What the relaxed density matrices get wrong

Example 1: the cyanomethyl radical with its C1–H5 bond stretched to 1.40 Å, in 6-31G

The cyanomethyl radical (C₂H₂N, SMILES [CH2]C#N, with its heavy atoms numbered from the left), with its C1–H5 bond stretched from 1.07 to 1.40 Å. Its nuclei are fixed at these points, in Å:
C1 −0.025 −1.166 0
C2 −0.011 0.188 0
N 0 1.351 0
H4 −0.958 −1.701 0
H5 1.176 −1.886 0
We keep 15 electrons in 28 localized ROHF/6-31G orbitals of the doublet, and freeze 6 core electrons. Filled in Hartree–Fock: 1 = σ(C1–C2), 2 = σ(C1–H4), 3 = σ(C1–H5), 4 = σ(C2–N), 5 = πz(C2–N), 6 = π(C2–N), 7 = sp(N). Half filled: 8 = pz(C1) − pz(N). Empty: 9 = σ*(C1–C2), 10 = σ*(C1–H4), 11 = σ*(C1–H5), 12 = σ*(C2–N), 13 = πz*(C2–N), 14 = π*(C2–N). Outer (empty, and beyond the valence shells): 15–18 = s, px, py, pz on C1; 19–22 = s, px, py, pz on C2; 23–26 = s, px, py, pz on N; 27 = s on H4; 28 = s on H5.

H is the Hamiltonian in these orbitals, defined by its integrals rounded to doubles, and E₀ is its lowest doublet energy, in this finite basis and not the continuum. Energies are in millihartree, measured from the Hartree–Fock energy, rounded to −131.18758 hartree. Hartree–Fock means the solution that our iterations reach, which need not be the lowest. Bounds are proved, rounding errors included, and other numbers are only computed. The bounds are rounded outwards, and the windows between them come from the printed numbers. A solve can stop short of its optimum, usually by under 0.1 millihartree, so two solves of the same program can differ slightly.

A lower bound L comes from a semidefinite program that writes H − L as a sum of squares, plus terms that vanish at this electron number and spin. The P, Q and G conditions supply the squares O†O in which O is a sum of terms a_p a_q (P), of terms a†_p a†_q (Q), or of terms a†_p a_q and a constant (G). The T2′ condition supplies (C + u)†(C + u) + (C + v)(C + v)†, whose three-body parts cancel. Here C is a sum of cubic terms a†_p a_q a_r, and u and v are sums of single annihilators. We take the state with S_z = S, and use the terms of T2′ that change S_z by ½. The dual program minimizes the energy over one- and two-electron density matrices that give the vanishing terms a zero mean and no allowed square a negative one. No real state need have these relaxed density matrices. A square's mean is a quadratic form in its coefficients, so each condition says that this form's matrix has no negative eigenvalue. To write it, we normal-order the terms with respect to Hartree–Fock, and count distinct products of spin-orbital operators as orthonormal.

An upper bound comes from a trial state, for which we try two or more choices of orbitals and starting point, suggested by a rough solve with T2′, and keep the most promising. Apart from the bound, we compute the state's second-order perturbation correction, from a random sample of its terms if there are too many to sum. After the rough solve, each solve starts near the trial state's density matrices or from an earlier solution, so a relaxed value that hardly affects the lower bound can stay too close to the trial state's.

A selected-CI trial state of about 2 million determinants in localized orbitals gives E₀ ≤ −313.6, and second-order perturbation theory would lower its energy by 2.1. In the tables of lower bounds, each row adds its own conditions to P, Q and G. Some rows restrict the index triples pqr of C, but not u and v. Occupied means filled or half filled in Hartree–Fock, and outer orbitals are the empty ones beyond the valence shells. Before the bound comes the lowest eigenvalue of the added matrix at the relaxed density matrices of P, Q and G, in thousandths. A negative eigenvalue is a violation, and any above −0.05 is shown as 0.
conditions | T2′ triples | lowest eigenvalue | E₀ ≥ | window
(a) P, Q and G alone | 0 | – | −404.5 | 90.9
(b) T2′ with no outer index | 2744 | −43.7 | −372.1 | 58.5
(c) T2′ in full | 21952 | −50.2 | −319.0 | 5.4

To see how each relaxation gets below the truth, we compare its density matrices with the trial state's, which are themselves only approximate. Write H as its Hartree–Fock energy plus the Fock operator and the repulsion, both normal-ordered with respect to Hartree–Fock. The class (pq|rs) holds the repulsion's terms that move one electron from q to p and another from s to r, and their adjoints, where f is a filled spin orbital and e an empty one. These are their means.
part of H | trial state | (a) | (b) | (c)
Fock operator | 371.2 | 533.0 | 483.5 | 394.6
(fe|fe), double excitations | −593.2 | −774.9 | −712.9 | −607.2
(fe|ef), exchange between a hole and a particle | 138.7 | 203.0 | 177.6 | 143.2
(ff|ee), attraction between a hole and a particle | −432.4 | −1098.0 | −758.8 | −464.6
(ff|ff), scattering of two holes | 110.4 | 388.2 | 238.8 | 119.1
(ee|ee), scattering of two particles | 118.1 | 397.9 | 245.8 | 126.9
(ff|fe), a hole making a particle–hole pair | −0.8 | −12.7 | −9.4 | −2.8
(ee|fe), a particle making a particle–hole pair | −25.6 | −40.8 | −36.7 | −27.9
total, before rounding | −313.7 | −404.5 | −372.1 | −318.8

The Fock operator charges for moving electrons. These are the changes in occupation from Hartree–Fock, in thousandths, for some of the orbitals.
orbital | trial state | (a) | (b) | (c)
1 σ(C1–C2) | −27 | −39 | −34 | −29
2 σ(C1–H4) | −30 | −43 | −36 | −32
3 σ(C1–H5) | −59 | −75 | −69 | −62
4 σ(C2–N) | −20 | −27 | −25 | −21
5 πz(C2–N) | −90 | −118 | −108 | −95
6 π(C2–N) | −80 | −114 | −99 | −84
7 sp(N) | −26 | −55 | −43 | −29
8 pz(C1) − pz(N) | 3 | 10 | −10 | 4
9 σ*(C1–C2) | 22 | 35 | 28 | 24
10 σ*(C1–H4) | 23 | 34 | 26 | 24
11 σ*(C1–H5) | 54 | 73 | 62 | 57
12 σ*(C2–N) | 21 | 29 | 25 | 22
13 πz*(C2–N) | 76 | 96 | 89 | 80
15 outer s(C1) | 2.6 | 4.6 | 5.2 | 2.9
16 outer px(C1) | 2.7 | 4.2 | 4.8 | 3.0
23 outer s(N) | 7.0 | 9.7 | 10.0 | 7.3
24 outer px(N) | 5.3 | 8.4 | 8.4 | 5.7
27 outer s(H4) | 2.4 | 3.9 | 4.3 | 2.6

Next we sort the amplitudes ⟨a†_a↑ a†_b↓ a_j↓ a_i↑⟩ of the double excitations by their size in the trial state. The entries are the sums of their squares, in thousandths.
size (leaving out those under 0.0003) | number | trial state | (a) | (b) | (c)
over 0.03 | 19 | 87.0 | 123 | 98.7 | 88.9
0.01 to 0.03 | 108 | 28.2 | 60.3 | 42.3 | 29.8
0.003 to 0.01 | 652 | 19.0 | 69.9 | 44.1 | 20.8
0.001 to 0.003 | 1354 | 4.39 | 26.6 | 18.0 | 5.17
0.0003 to 0.001 | 2399 | 0.83 | 11 | 7.0 | 1.1

Last, in each class, some of the single means that P, Q and G get most wrong. Each is of a†_p↑ a†_r↓ a_s↓ a_q↑, normal-ordered and in thousandths, and comes after its coefficient (pq|rs) in H.

Double excitations:
p,q,r,s | (pq|rs) | trial state | (a) | (b) | (c)
1,12,5,8: σ(C1–C2), σ*(C2–N), πz(C2–N), [pz(C1) − pz(N)] | −17 | 11.5 | 32.2 | 15.6 | 12.1
3,13,2,8: σ(C1–H5), πz*(C2–N), σ(C1–H4), [pz(C1) − pz(N)] | −8 | 5.6 | 32.0 | 9.4 | 6.2
3,14,5,8: σ(C1–H5), π*(C2–N), πz(C2–N), [pz(C1) − pz(N)] | −11 | 13.1 | 37.9 | 19.0 | 14.2
6,11,5,8: π(C2–N), σ*(C1–H5), πz(C2–N), [pz(C1) − pz(N)] | 12 | −10.7 | −32.4 | −18.3 | −12.1
7,13,4,8: sp(N), πz*(C2–N), σ(C2–N), [pz(C1) − pz(N)] | 14 | −5.5 | −26.5 | −11.3 | −6.1
7,13,7,13: sp(N), πz*(C2–N), sp(N), πz*(C2–N) | 50 | −30.9 | −55.4 | −39.3 | −32.0
7,14,7,14: sp(N), π*(C2–N), sp(N), π*(C2–N) | 57 | −37.2 | −64.8 | −47.1 | −38.3
8,13,2,14: [pz(C1) − pz(N)], πz*(C2–N), σ(C1–H4), π*(C2–N) | −13 | 7.2 | 30.4 | 10.7 | 8.1
8,13,3,14: [pz(C1) − pz(N)], πz*(C2–N), σ(C1–H5), π*(C2–N) | 16 | −9.2 | −36.1 | −13.6 | −10.2

Exchange between a hole and a particle:
p,q,r,s | (pq|rs) | trial state | (a) | (b) | (c)
3,14,8,5: σ(C1–H5), π*(C2–N), [pz(C1) − pz(N)], πz(C2–N) | −11 | −1.8 | −6.6 | −2.6 | −1.8
6,11,8,5: π(C2–N), σ*(C1–H5), [pz(C1) − pz(N)], πz(C2–N) | 12 | 2.5 | 8.0 | 4.2 | 2.9
8,14,8,6: [pz(C1) − pz(N)], π*(C2–N), [pz(C1) − pz(N)], π(C2–N) | −2 | 0.2 | 4.7 | 0.4 | 0.2
8,13,14,3: [pz(C1) − pz(N)], πz*(C2–N), π*(C2–N), σ(C1–H5) | 16 | 2.4 | 8.3 | 3.8 | 2.8

Attraction between a hole and a particle:
p,q,r,s | (pq|rs) | trial state | (a) | (b) | (c)
8,8,8,8: [pz(C1) − pz(N)], [pz(C1) − pz(N)], [pz(C1) − pz(N)], [pz(C1) − pz(N)] | 483 | −18.7 | −35.5 | −28.9 | −20.6
13,13,3,3: πz*(C2–N), πz*(C2–N), σ(C1–H5), σ(C1–H5) | 257 | −2.1 | −18.8 | −5.3 | −2.4
13,13,7,7: πz*(C2–N), πz*(C2–N), sp(N), sp(N) | 464 | −3.2 | −17.8 | −8.3 | −3.7
14,14,6,6: π*(C2–N), π*(C2–N), π(C2–N), π(C2–N) | 524 | −21.3 | −34.3 | −28.0 | −23.1

Scattering of two holes:
p,q,r,s | (pq|rs) | trial state | (a) | (b) | (c)
8,8,5,5: [pz(C1) − pz(N)], [pz(C1) − pz(N)], πz(C2–N), πz(C2–N) | 309 | 13.5 | 27.7 | 21.1 | 14.8
8,8,6,6: [pz(C1) − pz(N)], [pz(C1) − pz(N)], π(C2–N), π(C2–N) | 283 | 3.8 | 17.7 | 14.8 | 4.6

Scattering of two particles:
p,q,r,s | (pq|rs) | trial state | (a) | (b) | (c)
13,13,8,8: πz*(C2–N), πz*(C2–N), [pz(C1) − pz(N)], [pz(C1) − pz(N)] | 340 | 14.4 | 31.4 | 19.6 | 15.7
14,14,8,8: π*(C2–N), π*(C2–N), [pz(C1) − pz(N)], [pz(C1) − pz(N)] | 307 | 4.8 | 20.4 | 8.7 | 6.0

A hole making a particle–hole pair:
p,q,r,s | (pq|rs) | trial state | (a) | (b) | (c)
5,8,8,5: πz(C2–N), [pz(C1) − pz(N)], [pz(C1) − pz(N)], πz(C2–N) | 57 | 5.6 | 12.4 | 9.1 | 5.9
8,13,5,5: [pz(C1) − pz(N)], πz*(C2–N), πz(C2–N), πz(C2–N) | 65 | −10.4 | −16.5 | −14.0 | −11.1

A particle making a particle–hole pair:
p,q,r,s | (pq|rs) | trial state | (a) | (b) | (c)
1,9,8,13: σ(C1–C2), σ*(C1–C2), [pz(C1) − pz(N)], πz*(C2–N) | −50 | 3.2 | 8.4 | 4.5 | 3.5
3,11,8,8: σ(C1–H5), σ*(C1–H5), [pz(C1) − pz(N)], [pz(C1) − pz(N)] | 108 | −1.4 | −5.6 | −2.3 | −1.8
6,14,8,13: π(C2–N), π*(C2–N), [pz(C1) − pz(N)], πz*(C2–N) | −46 | −5.0 | −8.9 | −6.7 | −5.2
8,13,8,8: [pz(C1) − pz(N)], πz*(C2–N), [pz(C1) − pz(N)], [pz(C1) − pz(N)] | −75 | 9.1 | 15.9 | 11.9 | 9.9

With P, Q and G alone, 18 of the 27 errors here that have a nonzero coefficient lower the energy. Over whole classes, that relaxation's errors are 161.8 in the Fock operator, −181.7 in the double excitations, 64.3 in the exchange, −665.6 + 277.8 + 279.8 = −108.0 in the attraction and scattering together, and −11.9 − 15.2 = −27.1 in the last two classes.

Example 2: triplet cyanocarbene with its N–C2 bond stretched to 2.45 Å, in 6-31G

The definitions and methods carry over from above, with every symbol now referring to this example.

Triplet cyanocarbene (C₂HN, SMILES N#C[CH], with its heavy atoms numbered from the left), with its N–C2 bond stretched from 1.20 to 2.45 Å. Its nuclei are fixed at these points, in Å:
N 0 0 2.09
C2 0 0 −0.36
C3 0 0 −1.631
H 0 0 −2.682
We keep 14 electrons in 26 localized ROHF/6-31G orbitals of the triplet, and freeze 6 core electrons. Filled in Hartree–Fock: 1 = s(N), 2 = σ(N–C2), 3 = σ(C2–C3), 4 = πx(C2–C3), 5 = πy(C2–C3), 6 = σ(C3–H). Half filled: 7 = px(N), 8 = py(N). Empty: 9 = σ*(N–C2), 10 = σ*(C2–C3), 11 = πx*(C2–C3), 12 = πy*(C2–C3), 13 = σ*(C3–H). Outer (empty, and beyond the valence shells): 14–17 = s, px, py, pz on N; 18–21 = s, px, py, pz on C2; 22–25 = s, px, py, pz on C3; 26 = s on H.

H is the Hamiltonian in these orbitals, defined by its integrals rounded to doubles, and E₀ is its lowest triplet energy, in this finite basis and not the continuum. Energies are in millihartree, measured from the Hartree–Fock energy, rounded to −130.37915 hartree.

The T1 condition supplies C†C + CC† with C a sum of terms a_p a_q a_r. We take the state with S_z = S, and call cubic terms doublet or quartet as they change S_z by ½ or 3/2. The quartet part of T2′ has no u or v, so it is plain T2.

A selected-CI trial state of about 2 million determinants in localized orbitals gives E₀ ≤ −356.3, and second-order perturbation theory would lower its energy by 0.90. In the tables of lower bounds, each row adds its own conditions to P, Q and G. T2′ there means its doublet part.
conditions | T2′ triples | lowest eigenvalue | E₀ ≥ | window
(a) P, Q and G alone | 0 | – | −439.7 | 83.4
(b) T1 | – | −42.4 | −416.2 | 59.9
(c) T2′ with at least two indices occupied | 3968 | −43.8 | −407.8 | 51.5
(d) T2′ with p occupied | 5408 | −74.4 | −411.7 | 55.4
(e) T2′ in full | 17576 | −97.6 | −362.7 | 6.4

part of H | trial state | (a) | (b) | (c) | (d) | (e)
Fock operator | 565.0 | 740.0 | 684.2 | 734.3 | 723.0 | 606.1
(fe|fe), double excitations | −566.6 | −672.6 | −651.9 | −612.2 | −615.1 | −574.2
(fe|ef), exchange between a hole and a particle | 189.7 | 242.7 | 226.3 | 228.6 | 227.1 | 193.7
(ff|ee), attraction between a hole and a particle | −961.0 | −1599.4 | −1374.9 | −1392.1 | −1373.4 | −1029.1
(ff|ff), scattering of two holes | 238.6 | 481.4 | 411.2 | 378.1 | 374.0 | 254.7
(ee|ee), scattering of two particles | 261.6 | 521.2 | 424.2 | 423.3 | 416.9 | 279.9
(ff|fe), a hole making a particle–hole pair | −12.6 | −32.0 | −36.8 | −24.4 | −31.2 | −16.7
(ee|fe), a particle making a particle–hole pair | −71.1 | −121.0 | −98.5 | −143.5 | −133.3 | −76.9
total, before rounding | −356.4 | −439.6 | −416.2 | −407.8 | −411.9 | −362.5
A total can fall slightly below its proved lower bound, as the relaxed density matrices aren't fully converged.

These are the changes in occupation from Hartree–Fock, in thousandths, for some of the orbitals.
orbital | trial state | (a) | (b) | (c) | (d) | (e)
1 s(N) | −24 | −36 | −33 | −31 | −37 | −27
2 σ(N–C2) | −475 | −367 | −424 | −415 | −411 | −469
3 σ(C2–C3) | −42 | −48 | −48 | −43 | −52 | −44
4 πx(C2–C3) | −114 | −263 | −204 | −238 | −231 | −134
6 σ(C3–H) | −31 | −44 | −41 | −38 | −47 | −34
7 px(N) | −5.9 | 3.3 | −2.6 | −6.0 | −1.2 | −5.3
9 σ*(N–C2) | 486 | 575 | 554 | 578 | 620 | 502
10 σ*(C2–C3) | 23 | 36 | 33 | 35 | 33 | 25
11 πx*(C2–C3) | 103 | 128 | 116 | 131 | 114 | 110
13 σ*(C3–H) | 22 | 35 | 31 | 33 | 30 | 24
14 outer s(N) | 12 | 15 | 14 | 15 | 14 | 12
15 outer px(N) | 7 | 11 | 10 | 10 | 9 | 8
18 outer s(C2) | 5.3 | 8.3 | 8.7 | 8.5 | 8.3 | 5.8
19 outer px(C2) | 5.0 | 7.5 | 7.8 | 7.4 | 6.8 | 5.6
26 outer s(H) | 2.6 | 4.2 | 5.1 | 4.1 | 3.7 | 2.8

Next we sort the amplitudes ⟨a†_a↑ a†_b↓ a_j↓ a_i↑⟩ of the double excitations by their size in the trial state.
size (leaving out those under 0.0003) | number | trial state | (a) | (b) | (c) | (d) | (e)
over 0.03 | 28 | 227 | 230 | 217 | 203 | 195 | 221
0.01 to 0.03 | 81 | 25.4 | 45.1 | 38.8 | 32.8 | 32.1 | 26.0
0.003 to 0.01 | 430 | 13.1 | 46.1 | 34.1 | 25.4 | 25.8 | 14.8
0.001 to 0.003 | 635 | 2.20 | 13.2 | 10.6 | 4.82 | 6.51 | 2.63
0.0003 to 0.001 | 986 | 0.37 | 5.0 | 2.9 | 1.2 | 1.9 | 0.51

Last, in each class, some of the single means that P, Q and G get most wrong.

Double excitations:
p,q,r,s | (pq|rs) | trial state | (a) | (b) | (c) | (d) | (e)
2,9,2,9: σ(N–C2), σ*(N–C2), σ(N–C2), σ*(N–C2) | 179 | −276.1 | −226.4 | −243.6 | −241.7 | −215.1 | −267.2
2,10,2,9: σ(N–C2), σ*(C2–C3), σ(N–C2), σ*(N–C2) | 8 | 11.9 | −10.8 | −1.7 | 8.6 | −5.0 | 11.1
2,11,2,11: σ(N–C2), πx*(C2–C3), σ(N–C2), πx*(C2–C3) | 32 | −9.8 | −58.8 | −33.1 | −28.9 | −38.0 | −12.4
2,9,5,8: σ(N–C2), σ*(N–C2), πy(C2–C3), py(N) | 9 | −7.0 | −34.7 | −22.5 | −16.3 | −12.3 | −10.6
3,9,3,13: σ(C2–C3), σ*(N–C2), σ(C2–C3), σ*(C3–H) | −8 | 3.4 | 25.2 | 14.5 | 8.8 | 6.2 | 3.9
4,11,5,12: πx(C2–C3), πx*(C2–C3), πy(C2–C3), πy*(C2–C3) | 114 | −86.0 | −115.7 | −98.6 | −88.8 | −107.4 | −87.9
5,11,5,11: πy(C2–C3), πx*(C2–C3), πy(C2–C3), πx*(C2–C3) | 14 | −12.6 | 24.8 | −5.1 | −11.6 | 4.3 | −12.2
6,12,6,12: σ(C3–H), πy*(C2–C3), σ(C3–H), πy*(C2–C3) | 35 | −15.6 | −41.8 | −29.3 | −29.6 | −26.5 | −16.5
7,11,2,9: px(N), πx*(C2–C3), σ(N–C2), σ*(N–C2) | −5 | 1.2 | 24.0 | 8.1 | 5.1 | 7.4 | 2.8

Exchange between a hole and a particle:
p,q,r,s | (pq|rs) | trial state | (a) | (b) | (c) | (d) | (e)
2,9,8,5: σ(N–C2), σ*(N–C2), py(N), πy(C2–C3) | 9 | 6.9 | 32.1 | 27.0 | 19.2 | 14.0 | 10.4
2,9,9,2: σ(N–C2), σ*(N–C2), σ*(N–C2), σ(N–C2) | 179 | −24.6 | −14.4 | −21.5 | −11.3 | −14.2 | −23.4
8,11,7,5: py(N), πx*(C2–C3), px(N), πy(C2–C3) | 0 | 0.0 | −6.5 | 0.6 | 0.2 | 0.3 | 0.2
8,12,9,2: py(N), πy*(C2–C3), σ*(N–C2), σ(N–C2) | −5 | −3.7 | −10.7 | −9.2 | −6.3 | −7.0 | −4.5

Attraction between a hole and a particle:
p,q,r,s | (pq|rs) | trial state | (a) | (b) | (c) | (d) | (e)
9,9,2,2: σ*(N–C2), σ*(N–C2), σ(N–C2), σ(N–C2) | 465 | −215.6 | −177.9 | −198.8 | −210.1 | −206.7 | −221.0
11,11,2,2: πx*(C2–C3), πx*(C2–C3), σ(N–C2), σ(N–C2) | 344 | −13.3 | −47.4 | −22.9 | −29.9 | −27.2 | −14.3

Scattering of two holes:
p,q,r,s | (pq|rs) | trial state | (a) | (b) | (c) | (d) | (e)
4,4,2,2: πx(C2–C3), πx(C2–C3), σ(N–C2), σ(N–C2) | 315 | 21.5 | 52.4 | 38.8 | 43.7 | 47.2 | 25.7
8,8,4,4: py(N), py(N), πx(C2–C3), πx(C2–C3) | 170 | 3.0 | 34.4 | 21.0 | 27.7 | 25.5 | 7.7

Scattering of two particles:
p,q,r,s | (pq|rs) | trial state | (a) | (b) | (c) | (d) | (e)
11,11,12,12: πx*(C2–C3), πx*(C2–C3), πy*(C2–C3), πy*(C2–C3) | 467 | 13.2 | 32.5 | 16.1 | 17.5 | 20.7 | 13.2
12,12,12,12: πy*(C2–C3), πy*(C2–C3), πy*(C2–C3), πy*(C2–C3) | 507 | 26.1 | 45.1 | 35.0 | 36.7 | 37.6 | 26.7

A hole making a particle–hole pair:
p,q,r,s | (pq|rs) | trial state | (a) | (b) | (c) | (d) | (e)
2,2,2,9: σ(N–C2), σ(N–C2), σ(N–C2), σ*(N–C2) | −52 | 104.5 | 59.1 | 83.5 | 72.8 | 70.5 | 99.3
4,8,8,4: πx(C2–C3), py(N), py(N), πx(C2–C3) | 0 | 1.4 | 41.9 | 13.4 | 36.2 | 32.1 | 8.1

A particle making a particle–hole pair:
p,q,r,s | (pq|rs) | trial state | (a) | (b) | (c) | (d) | (e)
9,9,2,10: σ*(N–C2), σ*(N–C2), σ(N–C2), σ*(C2–C3) | −25 | 6.2 | 24.8 | 18.1 | 21.3 | 23.1 | 6.9
9,9,4,7: σ*(N–C2), σ*(N–C2), πx(C2–C3), px(N) | 9 | −4.3 | −20.4 | −14.6 | −6.3 | −5.5 | −5.5
9,9,4,11: σ*(N–C2), σ*(N–C2), πx(C2–C3), πx*(C2–C3) | 78 | 15.6 | −6.3 | 5.1 | −7.4 | −12.2 | 13.0

With P, Q and G alone, 11 of the 22 errors here that have a nonzero coefficient lower the energy. Over whole classes, that relaxation's errors are 175.0 in the Fock operator, −106.0 in the double excitations, 53.0 in the exchange, −638.4 + 242.8 + 259.6 = −136.0 in the attraction and scattering together, and −19.4 − 49.9 = −69.3 in the last two classes.